Anticommuting sets for the XY model in a field on an infinite stub chain

Each site has a spin ½ with Pauli matrices X, Y, Z, and a string is a product of these. H is the sum of h over all shifts of the site numbers by multiples of 3. Enclose the ground-state energy per cell, e₀, for
  (a) h = −4X₁X₂ − 3X₁X₃ − 2X₃X₄ − Y₁Y₂ − Y₁Y₃ − Y₃Y₄ − 3Z₁ − Z₂ − 4Z₃
  (b) h = −3X₁X₂ − 3X₁X₃ − 2X₃X₄ − 4Y₁Y₂ − 2Y₁Y₃ − 4Y₃Y₄ − 2Z₁ − 2Z₂ − Z₃
  (c) h = X₁X₂ + X₁X₃ + X₃X₄ + Y₁Y₂ + Y₁Y₃ + Y₃Y₄ − 5Z₁ − 3Z₂ − 5Z₃

Bounds are rounded outwards (lower ones down, upper ones up). Percentages come from the rounded numbers as printed.

(a) Giving each term its own lowest eigenvalue, e₀ ≥ −20. After averaging the state over shifts, a string and its shifts have the same mean. These terms anticommute:
  X₁X₂ with Y₁Y₃, Z₁, Z₂
  X₁X₃ with Y₁Y₂, Y₃Y₄, Z₁, Z₃
  X₃X₄ with Y₁Y₃, Z₃, Y₄Y₅, Y₄Y₆, Z₄
  Y₁Y₂ with Z₁, Z₂
  Y₁Y₃ with Z₁, Z₃
  Y₃Y₄ with Z₃, X₄X₅, X₄X₆, Z₄
A sum Σ aP of mutually anticommuting strings squares to Σ a², so it is at least −√(Σ a²). Splitting the terms into such groups,
  −3Z₁ − 4X₁X₂ − Y₁Y₃ ≥ −√(9 + 16 + 1) = −√26
  −3X₁X₃ − 4Z₃ − Y₃Y₄ ≥ −√(9 + 16 + 1) = −√26
  −2X₃X₄ − Y₄Y₅ ≥ −√(4 + 1) = −√5
  −Z₂ ≥ −1
and e₀ ≥ −1 − √5 − 2√26 ≥ −13.4342.

Putting a = ⟨P⟩ gives Σ⟨P⟩² ≤ 1 on any such set. These inequalities can be added with weights, even where the sets overlap. The weighted sets
  3 × {X₁X₂, Z₂}
  4 × {X₁X₃, Y₁Y₂, Z₁}
  3 × {X₁X₂, Y₁Y₃, Z₁}
  6 × {X₃X₄, Y₁Y₃, Z₃}
  5 × {X₁X₃, Y₃Y₄, Z₃}
  4 × {Y₃Y₄, X₄X₅, Z₄}
add up to 10⟨X₁X₂⟩² + 9⟨X₁X₃⟩² + 6⟨X₃X₄⟩² + 4⟨Y₁Y₂⟩² + 9⟨Y₁Y₃⟩² + 9⟨Y₃Y₄⟩² + 11⟨Z₁⟩² + 3⟨Z₂⟩² + 11⟨Z₃⟩² ≤ 25. By Cauchy–Schwarz, with each squared coupling divided by its coefficient in that sum,
  ⟨h⟩² ≤ 25·(16/10 + 9/9 + 4/6 + 1/4 + 1/9 + 1/9 + 9/11 + 1/3 + 16/11) = 62815/396,
so e₀ ≥ −12.5946.

For an upper bound, take the state (unnormalized, with Z = 1 on ↑), repeated every three sites:
  7|↑↑↑⟩ − 4|↑↑↓⟩ − 7|↑↓↑⟩ + 3|↑↓↓⟩ − 6|↓↑↑⟩ + 2|↓↑↓⟩ + 4|↓↓↑⟩ − 2|↓↓↓⟩ on sites 1, 2 and 3, with ⟨X₁⟩ = −56/61, ⟨Y₁⟩ = ⟨Y₃⟩ = 0, ⟨Z₁⟩ = 21/61, ⟨Z₂⟩ = 9/61, ⟨X₃⟩ = −46/61, ⟨Z₃⟩ = 39/61, ⟨X₁X₂⟩ = 56/61, ⟨X₁X₃⟩ = 128/183, ⟨Y₁Y₂⟩ = 8/61, ⟨Y₁Y₃⟩ = 16/183
A term's mean is the product of its parts' means in the blocks. This gives ⟨h⟩ = −4·(56/61) − 3·(128/183) − 2·(−46/61)·(−56/61) − 8/61 − 16/183 − 3·(21/61) − 9/61 − 4·(39/61) ≤ −11.1113.

Hence −12.5946 ≤ e₀ ≤ −11.1113, a gap of 13% of the trial energy's depth below the spectrum's mean (at 0). A ring of 12 sites gives −11.180 (uncertified).

(b) Term by term, e₀ ≥ −23. Grouping the terms,
  −2Z₁ − 4Y₁Y₂ − 3X₁X₃ ≥ −√(4 + 16 + 9) = −√29
  −Z₃ − 2Y₁Y₃ − 2X₃X₄ ≥ −√(1 + 4 + 4) = −3
  −4Y₃Y₄ − 3X₄X₅ ≥ −√(16 + 9) = −5
  −2Z₂ ≥ −2
and e₀ ≥ −10 − √29 ≥ −15.3852.

The weighted sets
  2 × {Y₁Y₂, Z₂}
  2 × {X₁X₃, Y₁Y₂, Z₁}
  2 × {X₃X₄, Y₁Y₃, Z₃}
  1 × {X₁X₃, Y₃Y₄, Z₃}
  3 × {Y₃Y₄, X₄X₅, Z₄}
add up to 3⟨X₁X₂⟩² + 3⟨X₁X₃⟩² + 2⟨X₃X₄⟩² + 4⟨Y₁Y₂⟩² + 2⟨Y₁Y₃⟩² + 4⟨Y₃Y₄⟩² + 5⟨Z₁⟩² + 2⟨Z₂⟩² + 3⟨Z₃⟩² ≤ 10. By Cauchy–Schwarz,
  ⟨h⟩² ≤ 10·(9/3 + 9/3 + 4/2 + 16/4 + 4/2 + 16/4 + 4/5 + 4/2 + 1/3) = 634/3,
so e₀ ≥ −14.5374.

For an upper bound, take the state, repeated every three sites:
  3i|↑↑↑⟩ + 4|↑↑↓⟩ + 4|↑↓↑⟩ − 3i|↑↓↓⟩ + 5|↓↑↑⟩ − 3i|↓↑↓⟩ − 2i|↓↓↑⟩ − |↓↓↓⟩ on sites 1, 2 and 3, with ⟨X₁⟩ = ⟨X₃⟩ = 0, ⟨Y₁⟩ = −76/89, ⟨Z₁⟩ = 11/89, ⟨Z₂⟩ = 29/89, ⟨Y₃⟩ = −82/89, ⟨Z₃⟩ = 19/89, ⟨X₁X₂⟩ = 38/89, ⟨X₁X₃⟩ = 26/89, ⟨Y₁Y₂⟩ = ⟨Y₁Y₃⟩ = 78/89
This gives ⟨h⟩ = −3·(38/89) − 3·(26/89) − 4·(78/89) − 2·(78/89) − 4·(−82/89)·(−76/89) − 2·(11/89) − 2·(29/89) − 19/89 ≤ −11.6751.

Hence −14.5374 ≤ e₀ ≤ −11.6751, a gap of 25% of the trial energy's depth below the spectrum's mean (at 0). A ring of 12 sites gives −12.115.

(c) Term by term, e₀ ≥ −19. Grouping the terms,
  −5Z₁ + X₁X₂ + Y₁Y₃ ≥ −√(25 + 1 + 1) = −3√3
  −3Z₂ + Y₁Y₂ ≥ −√(9 + 1) = −√10
  X₁X₃ − 5Z₃ + Y₃Y₄ ≥ −√(1 + 25 + 1) = −3√3
  X₃X₄ ≥ −1
and e₀ ≥ −1 − 6√3 − √10 ≥ −14.5546.

The weighted sets
  1 × {X₁X₂, Z₂}
  1 × {Y₁Y₂, Z₂}
  2 × {X₁X₃, Y₁Y₂, Z₁}
  3 × {X₃X₄, Y₁Y₃, Z₃}
  1 × {X₁X₃, Y₃Y₄, Z₃}
  2 × {Y₃Y₄, X₄X₅, Z₄}
add up to 3⟨X₁X₂⟩² + 3⟨X₁X₃⟩² + 3⟨X₃X₄⟩² + 3⟨Y₁Y₂⟩² + 3⟨Y₁Y₃⟩² + 3⟨Y₃Y₄⟩² + 4⟨Z₁⟩² + 2⟨Z₂⟩² + 4⟨Z₃⟩² ≤ 10. By Cauchy–Schwarz,
  ⟨h⟩² ≤ 10·(1/3 + 1/3 + 1/3 + 1/3 + 1/3 + 1/3 + 25/4 + 9/2 + 25/4) = 190,
so e₀ ≥ −√190 ≥ −13.7841.

For an upper bound, take the state with Z₁ = Z₂ = Z₃ = 1, repeated every three sites. Only products of the fixed strings have nonzero means, so ⟨X₁X₂⟩ = ⟨X₁X₃⟩ = ⟨X₃X₄⟩ = ⟨Y₁Y₂⟩ = ⟨Y₁Y₃⟩ = ⟨Y₃Y₄⟩ = 0. This gives ⟨h⟩ = −5 − 3 − 5 = −13.

Hence −13.7841 ≤ e₀ ≤ −13, a gap of 6.0% of the trial energy's depth below the spectrum's mean (at 0). A ring of 12 sites gives −13.000.